Two electrons in an elliptic quantum dot

Two electrons in a trap with frequencies 1 and 1.8 have the relative Hamiltonian H = p² + ¼[x² + 3.24y²] + λ/r on ℝ², in oscillator units, with λ = 9. E₁ ≤ E₂ ≤ … are its triplet levels that are odd in x and even in y.

Bounds, including ρ, are rounded outwards (lower ones down, upper ones up). Gaps come from the printed numbers.

At λ = 0, the levels (i + ½) + 1.8(j + ½), with i odd and j even, begin with 2.4 at (1, 0), 4.4 at (3, 0), 6 at (1, 2), 6.4 at (5, 0), 8 at (3, 2), 8.4 at (7, 0), 9.6 at (1, 4), 10 at (5, 2) and 10.4 at (9, 0). The tangent 9/r ≥ 13.5/2.79 − 4.5r²/2.79³ takes 0.82882 off each squared trap frequency, leaving modes 0.4137 and 1.5528. So E₁ ≥ 6.235 from 4.8387 + 1.5 × 0.4137 + 0.5 × 1.5528 and E₂ ≥ 7.063 from 4.8387 + 3.5 × 0.4137 + 0.5 × 1.5528.

Trial functions are rᵏ cos lθ exp(−0.325r²), with θ the angle from the x axis and |l| ≤ k ≤ D. H sends rᵏ to (l² − k²)rᵏ⁻² + λrᵏ⁻¹ + (1.3k + 1.3)rᵏ + (0.3875 − 0.56 cos²θ)rᵏ⁺², and between l = 1, 3 and 5, cos²θ has diagonal 3/4, 1/2, 1/2 and couplings 1/4 and 1/4.

Levels rise with λ, and if Eₙ₊₁ ≥ ρ, a state with mean η < ρ and variance σ² proves Eₙ ≥ η − σ²/(ρ − η). So start from E₉ ≥ 10.4, and raise λ while the Ritz value of E₈ (D = 28) stays under that.
λ | Ritz values just below η | η − σ²/(ρ − η) | from here on
1 | 6.87, 8.40, 8.83, 10.02 | 10.3576 − (3.2×10⁻¹¹)/(10.4 − 10.3576) | E₈ ≥ 10.357
1.5 | 6.71, 7.11, 8.59, 9.04 | 10.2242 − (4.8×10⁻¹³)/(10.357 − 10.2242) | E₇ ≥ 10.224
4.25 | 6.49, 7.89, 8.33, 9.61 | 10.1862 − (2.1×10⁻¹¹)/(10.224 − 10.1862) | E₆ ≥ 10.186
5.75 | 5.45, 7.14, 8.49, 8.96 | 10.1414 − (1.5×10⁻¹³)/(10.186 − 10.1414) | E₅ ≥ 10.141
8.5 | 6.58, 8.24, 9.53 | 10.0355 − (2.5×10⁻¹²)/(10.141 − 10.0355) | E₄ ≥ 10.035

At λ = 9, take ρ = 10.035. On the lowest three Ritz vectors, each negative eigenvalue μ of H − ρ against (H − ρ)² gives one of Lehmann's lower bounds ρ + 1/μ, from E₃ down. E₁'s gap is relative to its Coulomb shift 4.37.
D | functions | E₃ | E₂ | E₁ | σ² for E₁ | gap | time
4 | 6 | [7.12, 10.32] | [5.86, 9.12] | ≤ 6.859 | 0.42 | – | 7 ms
6 | 12 | [8.28, 9.83] | [7.12, 8.55] | [6.752, 6.777] | 0.058 | 0.57% | 10 ms
8 | 20 | [9.36, 9.73] | [8.380, 8.448] | [6.7671, 6.7689] | 0.0053 | 0.041% | 10 ms
12 | 42 | [9.7087, 9.7116] | [8.43398, 8.43454] | [6.7682496, 6.7682563] | 2.2×10⁻⁵ | 0.00015% | 20 ms
16 | 72 | [9.711481, 9.711493] | [8.4344642, 8.4344666] | [6.768254746, 6.768254763] | 5.3×10⁻⁸ | 3.9×10⁻⁷% | 40 ms
For E₁ alone, ρ = 7.063 would have served too. E₁'s trial state has weights 0.8206, 0.1627, 0.0156, 0.0010 in l = 1, 3, 5, 7, and under 0.0001 in each other l.